A Delsarte–Yudin test of an eigenspace embedding of the folded 9-cube as a ground state of 1/r⁴ on S⁸

N = 256 classical particles lie on the unit sphere in ℝ⁹, and r is the chord between two. The energy E sums 1/r⁴ over all 32640 pairs, and E₀ is its minimum. The candidate is the vertices of the folded 9-cube, which is distance-regular with intersection array {9, 8, 7, 6; 1, 2, 3, 4}, projected on the eigenspace −7 of its adjacency matrix and normalized.

Bounds are rounded outwards (lower ones down, upper ones up). Unlike other decimals, differences from a bound (also as percentages) use its printed value.

A vertex has 9, 36, 84, 126 others at graph distances 1, 2, 3, 4. The eigenvalue equation for the inner products t_i at distance i reads 9t₁ = −7, 1 + 8t₂ = −7t₁, 2t₁ + 7t₃ = −7t₂, 3t₂ + 6t₄ = −7t₃, so they are −7/9, 5/9, −1/3, 1/9. Their squares sum to 256/9 over all vertices, which confirms the dimension 256/(256/9) = 9.

With t = x·y = 1 − r²/2, a pair has f(t) = 1/(2 − 2t)². The zonal polynomials of S⁸ are P₁ = t, P₂ = (9t² − 1)/8, P₃ = (11t³ − 3t)/8, P₄ = (143t⁴ − 66t² + 3)/80, P₅ = (39t⁵ − 26t³ + 3t)/16, P₆ = (221t⁶ − 195t⁴ + 39t² − 1)/64, P₇ = (323t⁷ − 357t⁵ + 105t³ − 7t)/64, … Decimals are calculated from unrounded values, and then rounded.
t | partners n | f | P₂ | P₃ | P₄ | P₅
−7/9 | 9 | 81/1024 | 5/9 | −259/729 | 6317/32805 | −1477/19683
−1/3 | 84 | 9/64 | 0 | 2/27 | −13/405 | −1/81
1/9 | 126 | 81/256 | −1/9 | −29/729 | 181/6561 | 367/19683
5/9 | 36 | 81/64 | 2/9 | 20/729 | −1537/32805 | −895/19683
So E/N = ½ Σ n f = 100305/2048. The candidate's structure factors S_k = 1 + Σ n P_k are S₁ = 0, S₂ = 0, S₃ = 0, S₄ = 6656/3645, S₅ = 0, S₆ = 57344/59049, S₇ = 0, so it's a 3-design. Any configuration's S_k are sums of squares, and for h = Σ c_k P_k,
2E/N = 256c₀ − h(1) + Σ n (f − h) + Σ_(k≥1) c_k S_k.
A bound needs h ≤ f and c₁, c₂, … ≥ 0.

Interpolating f at its own −7/9, −7/9, −1/3, −1/3, 1/9, 1/9, 5/9, 5/9 gives Newton coefficients 81/1024, 729/8192, 3645/32768, 15309/131072, 98415/524288, 0.27453, 0.90278, 2.6727, and h = 0.40819 + 1.0989 P₁ + 1.9051 P₂ + 2.5392 P₃ + 2.6864 P₄ + 2.2413 P₅ + 1.3794 P₆ + 0.52957 P₇. It proves E₀/N ≥ 45.85, and misses the candidate by (c₄S₄ + c₆S₆)/2 ≈ 3.1.

In an ideal 6-design, the 255 partners would have Σt = −1, Σt² = 247/9, Σt³ = −1, Σt⁴ = 223/33, Σt⁵ = −1, Σt⁶ = 851/429. Radau quadrature puts them at −1 and the roots of 11869t³ + 1221t² − 2739t − 111, that is at −1, −0.5154, −0.0401, 0.4526, with weights 0.49, 49, 138.56, 66.94. Let h touch f nearby. The divided differences of f at −1, −1/2, −1/2, 0, 0, 1/2, 1/2 start, order by order, with 1/16, 7/72, 11/108, 17/108, 23/108, 35/54, 47/27.
Newton's products expand as
t + 1 = 1 + P₁
(t + 1)(t + 1/2) = 11/18 + (3/2) P₁ + (8/9) P₂
(t + 1)(t + 1/2)² = 17/36 + (67/44) P₁ + (16/9) P₂ + (8/11) P₃
(t + 1)(t + 1/2)²t = 67/396 + (35/44) P₁ + (178/117) P₂ + (16/11) P₃ + (80/143) P₄
(t + 1)(t + 1/2)²t² = 35/396 + (255/572) P₁ + (122/117) P₂ + (46/33) P₃ + (160/143) P₄ + (16/39) P₅
(t + 1)(t + 1/2)²t²(t − 1/2) = 5/936 + (63/1144) P₁ + (23/117) P₂ + (5/11) P₃ + (140/221) P₄ + (8/13) P₅ + (64/221) P₆
So h = 221789/555984 + (2687/2574) P₁ + (10819/6318) P₂ + (1888/891) P₃ + (14200/7293) P₄ + (1408/1053) P₅ + (3008/5967) P₆. The slack f − h = (1/27)(t + 1)(t + 1/2)²t²(t − 1/2)²(53 − 47t)/(1 − t)² is nonnegative on [−1, 1). Hence E₀/N ≥ (256c₀ − h(1))/2 = (256 × 221789/555984 − 145/16)/2, and
46.52 ≤ E₀/N ≤ 48.98.

These bounds differ by 2.46, which is 36% of the 6.80 saved over random positions. Of the slack, 3.3% comes from t = −7/9, 3.5% from t = −1/3, 4.5% from t = 1/9, 6.1% from t = 5/9, 72.6% from S₄ and 10.0% from S₆. The candidate is not a ground state: numerical descent reaches a verified E/N ≤ 47.02, which is below the candidate's E/N by 1.96, or 80% of the gap. So 46.52 ≤ E₀/N ≤ 47.02.

Lower degrees give 31 (degree 1, contacts at −0.004), 36 (degree 2, contacts at −1, 0.104), 43.4 (degree 3, contacts at −0.345, 0.312), 45.0 (degree 4, contacts at −1, −0.245, 0.372) and 46.5 (degree 5, contacts at −0.557, −0.065, 0.444).